Ground-state bootstrap of a double well coupled to two harmonic modes

On the whole of ℝ³, with ħ = 1, H = ½(p_x² + p_y² + p_z²) + V and
  V = 0.5(x² − 1)² + 0.25(y − x²/4)² + 0.5(z − x²/2)².
Bound the ground energy E₀ on both sides.

Bounds, including derived ones, are rounded outwards (lower ones down, upper ones up). Widths and growth factors come from the printed numbers, and keep two significant digits.

Expanded, V = 0.640625x⁴ − 0.125x²y − 0.5x²z − x² + 0.25y² + 0.5z² + 0.5. The ground state is invariant under x → −x. The partial derivatives of V are
  V_x = 2.5625x³ − 0.25xy − xz − 2x
  V_y = −0.125x² + 0.5y
  V_z = −0.5x² + z
Stationarity, ⟨[H, O]⟩ = 0, gives
  O = xp_x: ⟨p_x²⟩ = (41⟨x⁴⟩ − 4⟨x²y⟩ − 16⟨x²z⟩ − 32⟨x²⟩)/16
  O = yp_y: ⟨p_y²⟩ = −0.125⟨x²y⟩ + 0.5⟨y²⟩
  O = zp_z: ⟨p_z²⟩ = −0.5⟨x²z⟩ + ⟨z²⟩
  O = p_y: −0.125⟨x²⟩ + 0.5⟨y⟩ = 0
  O = p_z: −0.5⟨x²⟩ + ⟨z⟩ = 0
So E₀ = ⟨ε⟩, with ε = 1.921875x⁴ − 0.3125x²y − 1.25x²z − 2x² + 0.5y² + z² + 0.5.

Every state has ⟨O†O⟩ ≥ 0, and the ground state also has ⟨O†[H, O]⟩ ≥ 0, as O cannot lower its energy. For O = ∂_x + W, with a polynomial W, these are ⟨P⟩ ≥ 0 and ⟨N⟩ ≥ 0, where
  P = xV_x + W² − W_x, N = ½V_xx − 2WV_x + 0.5|∇W|², and likewise in the other variables.

From below:
  O = ∂_x + 0.5x: P₁ = 2.5625x⁴ − 0.25x²y − x²z − 1.75x² − 0.5
  O = ∂_y + 0.7y − 0.2x²: P₂ = 0.04x⁴ − 0.405x²y + 0.99y² − 0.7
  O = ∂_z + z − 0.5x²: P₃ = 0.25x⁴ − 1.5x²z + 2z² − 1
  ε − 0.5P₁ − 0.5P₂ − 0.5P₃ = 0.495625x⁴ + 0.015x²y − 1.125x² + 0.005y² + 1.6
This equals 0.93 + vᵀGv, where the positive pivots of G's Gaussian elimination show that it is a sum of squares:
  v = (y, x², 1), G = [0.005, 0.0075, 0; 0.0075, 0.495625, −0.5625; 0, −0.5625, 0.67], pivots ≈ 0.0050, 0.48, 0.017
Hence E₀ ≥ 0.93.

From above:
  O = ∂_x + 2.7x: N₄ = −13.8375x⁴ + 1.35x²y + 5.4x²z + 14.64375x² − 0.125y − 0.5z + 2.645
  O = ∂_y + 0.7y: N₅ = 0.175x²y − 0.7y² + 0.495
  O = ∂_z + z: N₆ = x²z − 2z² + 1
  −ε − 0.139N₄ − 0.718N₅ − 0.502N₆ − 0.035V_y − 0.07V_z = 0.0015375x⁴ − 0.0008x²y − 0.0026x²z + 0.00389375x² + 0.0026y² + 0.004z² − 0.000125y − 0.0005z − 1.725065
This equals −1.74 + vᵀGv:
  v = (z, y, x², 1), G = [0.004, 0, −0.0013, −0.00025; 0, 0.0026, −0.0004, −0.0000625; −0.0013, −0.0004, 0.0015375, 0.001946875; −0.00025, −0.0000625, 0.001946875, 0.014935], pivots ≈ 0.0040, 0.0026, 0.0011, 0.012
Hence E₀ ≤ 1.74.

Give weight 1 to x and weight 2 to y, z and each momentum. Both conditions, for all O up to a total weight, and stationarity, for products of two such O, form a semidefinite program in the moments. Its least and greatest ⟨H⟩ bound E₀, and its duals are checked exactly. The width between the bounds is relative to the zero-point energy, E₀ − min V ≈ 1.47.

constraints | free moments | lower | upper | width | seconds
⟨V⟩ with position moments only | 9 | 0 | none | — | 0.009
weight 2, without ⟨O†[H, O]⟩ ≥ 0 | 6 | 0.97 | none | — | 0.01
weight 2 (8 operators) | 6 | 0.97 | 1.72 | 0.51 | 0.03
weight 3 (14 operators) | 15 | 1.453 | 1.61 | 0.11 | 0.04
weight 4 (35 operators) | 31 | 1.468492 | 1.46863 | 9.4×10⁻⁵ | 0.2
weight 5 (56 operators) | 69 | 1.46852735 | 1.46852756 | 1.4×10⁻⁷ | 1

Trial states give E₀ ≤ 1.485 (Hartree product) and E₀ ≤ 1.46852756 (24 oscillator states a variable). The bootstrap's upper bound passes the first at weight 4.

With constraints left out at weight 4, each bound's distance from the opposite end of the best interval, [1.46852735, 1.46852756], grows by the factor in brackets:

restriction | lower | upper
momenta appear in no product | 1.447 (×610) | 1.71 (×2400)
no O above weight 2 mixes variables | 1.455 (×380) | 1.530 (×600)
⟨O†O⟩ only to weight 3 | 1.4671 (×40) | 1.4768 (×81)
no O of weight 4 acts on x | 1.454 (×410) | 1.61 (×1400)
no O of weight 4 acts on y | 1.468457 (×2.0) | 1.4696 (×10)

The same constraints bound other means. The further columns are uncertified.

mean of | certified at weight 4 | a loose optimum at weight 2, without ⟨O†[H, O]⟩ ≥ 0 | Hartree product state
y | [0.14146, 0.14150] | 0.28 | 0.14
z | [0.28292, 0.28300] | 0.55 | 0.27
x² | [0.56584, 0.56599] | 1.103 | 0.55
y² | [0.73087, 0.73089] | 0.78 | 0.73
z² | [0.60042, 0.60046] | 0.80 | 0.58
x²y² | [0.42222, 0.42234] | not fixed | 0.40
yz | [0.04866, 0.04869] | 0.15 | 0.038
x²z² | [0.38671, 0.38685] | not fixed | 0.32
x⁴ | [0.75197, 0.75224] | 1.216 | 0.70

The loose optimum has ⟨x⁴⟩/⟨x²⟩² = 1.00, as if |x| took a single value, while the true ratio is in [2.347, 2.350]. O = x + 0.07xy + 0.18xz − 0.11x³ has zero mean, ⟨O[H, O]⟩ ≤ 0.4221 and ⟨O²⟩ ≥ 0.5118, so E₁ − E₀ ≤ 0.825 (diagonalization gives 0.702). The variance of x is at least 0.565, so the dipole sum rule makes its polarizability at least 4 × 0.565² ≥ 1.276.